Stretching zero-point energy of trichloroacetaldehyde

Consider the 6 bonds of trichloroacetaldehyde (SMILES O=CC(Cl)(Cl)Cl), leaving out all other motion: 1 and 2 are C–Cl (1.798 Å, a = 1.76 Å⁻¹); 3 is C–C (1.549 Å, a = 1.9 Å⁻¹); 4 is C–O (1.193 Å, a = 2.23 Å⁻¹); 5 is C–Cl (1.765 Å, a = 1.75 Å⁻¹); 6 is C–H (1.117 Å, a = 1.96 Å⁻¹). With Δrᵢ a bond's extension and aᵢ its Morse parameter, let xᵢ = aᵢΔrᵢ ∈ ℝ, pᵢ = −i∂/∂xᵢ and yᵢ = 1 − exp(−xᵢ). Wilson's kinetic matrix and B3LYP/def2-SVP force constants, rounded and without couplings under 0.4%, give symmetric matrices g and f. In cm⁻¹, H = p·gp + y·fy, with

p·gp = 5.84(p₁² + p₂²) + 10.1p₃² + 12.2p₄² + 5.78p₅² + 69.7p₆² − 3p₁p₂ − 2.6(p₁p₃ + p₂p₃) − 3.1(p₁p₅ + p₂p₅) − 6.7p₃p₄ − 3.5p₃p₅ − 3.8p₃p₆ − 6.9p₄p₆,
y·fy = 23400(y₁² + y₂²) + 25500y₃² + 75000y₄² + 27200y₅² + 31800y₆² + 7400y₁y₂ + 3000(y₁y₃ + y₂y₃) + 7000(y₁y₅ + y₂y₅) + 310(y₁y₆ + y₂y₆) + 10000y₃y₄ + 2700y₃y₅ + 880y₃y₆ + 420y₄y₅ + 5600y₄y₆.

Bound its lowest eigenvalue E. All claims are about this model, not about experiment.

Bounds, including any figure marked "at least", are rounded outwards (lower ones down, upper ones up); within lower bounds, ε and d·η/2 are rounded up, and the bonds' energies down. The percentages below come from the printed numbers.

Uncoupled, each bond would be a Morse oscillator with energy √(gᵢᵢfᵢᵢ) − gᵢᵢ/4, in all 2·368.210 + 504.969 + 953.506 + 395.060 + 1471.353 = 4061.308. Since |2gᵢⱼpᵢpⱼ| ≤ ε(gᵢᵢpᵢ² + gⱼⱼpⱼ²) for ε = |gᵢⱼ|/√(gᵢᵢgⱼⱼ), and likewise for f, paying for the cross terms leaves the shares (0.306, 0.306, 0.056, 0.579, 0.236, 0.809) of the gᵢᵢ and (0.634, 0.634, 0.693, 0.822, 0.665, 0.914) of the fᵢᵢ. So E ≥ 2·162.37 + 99.83 + 658.14 + 156.73 + 1266.1 = 2505.54, and with one quantum in bond 3 the next level is at least 2704.36.

Completing a square with any vector field F(x) gives p·gp ≥ div F − F·g⁻¹F. Take F = N(y − η) for a matrix N with diagonal d, so that div F = Σdᵢ(1 − yᵢ), and put η = f⁻¹d/2. What remains is a quadratic form, and

E ≥ tr N − d·η/2 whenever f − Nᵀg⁻¹N ⪰ 0.

For N = diag(214.7, 214.7, 254.4, 764, 213.9, 1387.3) that matrix has the pivots 12000, 11800, 14600, 15300, 10400, 3.36, and E ≥ 3049 − 17.82. The choice N = √(gf) makes the matrix vanish. Its trace is half the sum of the harmonic frequencies 494.1, 760.5, 808.4, 992.8, 1890.2, 2974.0, which before their rounding is at least 3959.95. It has d = (345.24, 345.24, 473.53, 940.54, 370.71, 1484.69) and η = (0.00519, 0.00519, 0.00704, 0.00494, 0.00509, 0.0228), whose unrounded values give d·η/2 ≤ 23.63.

From above, take the product of exp(−bᵢ(1 − mᵢ)xᵢ + bᵢyᵢ), with b = (63.3, 63.3, 50.25, 78.41, 68.6, 21.36) and means ⟨y⟩ = m = (0.00557, 0.00557, 0.00763, 0.005, 0.00544, 0.0228). Its energy is 2019.95 (kinetic) + 2019.85 (variances) + 24.43 (m·fm). Ritz's method multiplies it by polynomials in y. Each distance below is to the best opposite bound, 3936.32 or 3936.88, relative to the anharmonic correction 23.63.

method | bound | distance | time
N diagonal | ≥ 3031.18 | 3830% | 30 ms
N on bonds that meet (24 entries) | ≥ 3917.5 | 82% | 50 ms
N full (36 entries) | ≥ 3936.32 | 2.4% | 20 ms
degree 0 (1 function) | ≤ 4064.3 | 542% | 50 ms
degree 2 (28 functions) | ≤ 3954.5 | 77% | 50 ms
degree 4 (210 functions) | ≤ 3939.8 | 15% | 60 ms
degree 6 (924 functions) | ≤ 3937.32 | 4.2% | 80 ms
degree 8 (3003 functions) | ≤ 3936.88 | 2.4% | 200 ms

Temple's inequality cannot start, since 2704.36 is 1230 below the trial energy. So 3936.32 ≤ E ≤ 3936.88 for trichloroacetaldehyde, and the uncoupled value is too high by at least 120.

Forcing some entries of N to zero, and maximizing its trace again, shows what the 5 kinds of pair with the largest |NᵢⱼNⱼᵢ| are worth; the loss is the fall in the lower bound. Couplings are relative to the geometric mean of the diagonal, and the correlation of the y's is the Ritz state's.

pairs | bonds | in g | in f | correlation | loss
(3,5) | C–C, C–Cl | −0.229 | 0.051 | −0.145 | 90
(3,4) | C–C, C–O | −0.302 | 0.114 | −0.203 | 130
(1,5) (2,5) | C–Cl, C–Cl | −0.267 | 0.139 | −0.207 | 110
(1,3) (2,3) | C–Cl, C–C | −0.169 | 0.061 | −0.120 | 93
(1,2) | C–Cl, C–Cl | −0.257 | 0.158 | −0.212 | 59

For other masses, recalculate the full N, and the Ritz value at degree 8 with b and m adapted to the new g. A deuteron on bond 6 makes g₆₆ = 37.6 and 3543.53 ≤ E ≤ 3544.10.

Gaps and ratios use the printed bounds unless stated. Intermediate decimals and uncertified values are each rounded from full precision. The final lower bound is that of the full N, kept to eight decimals.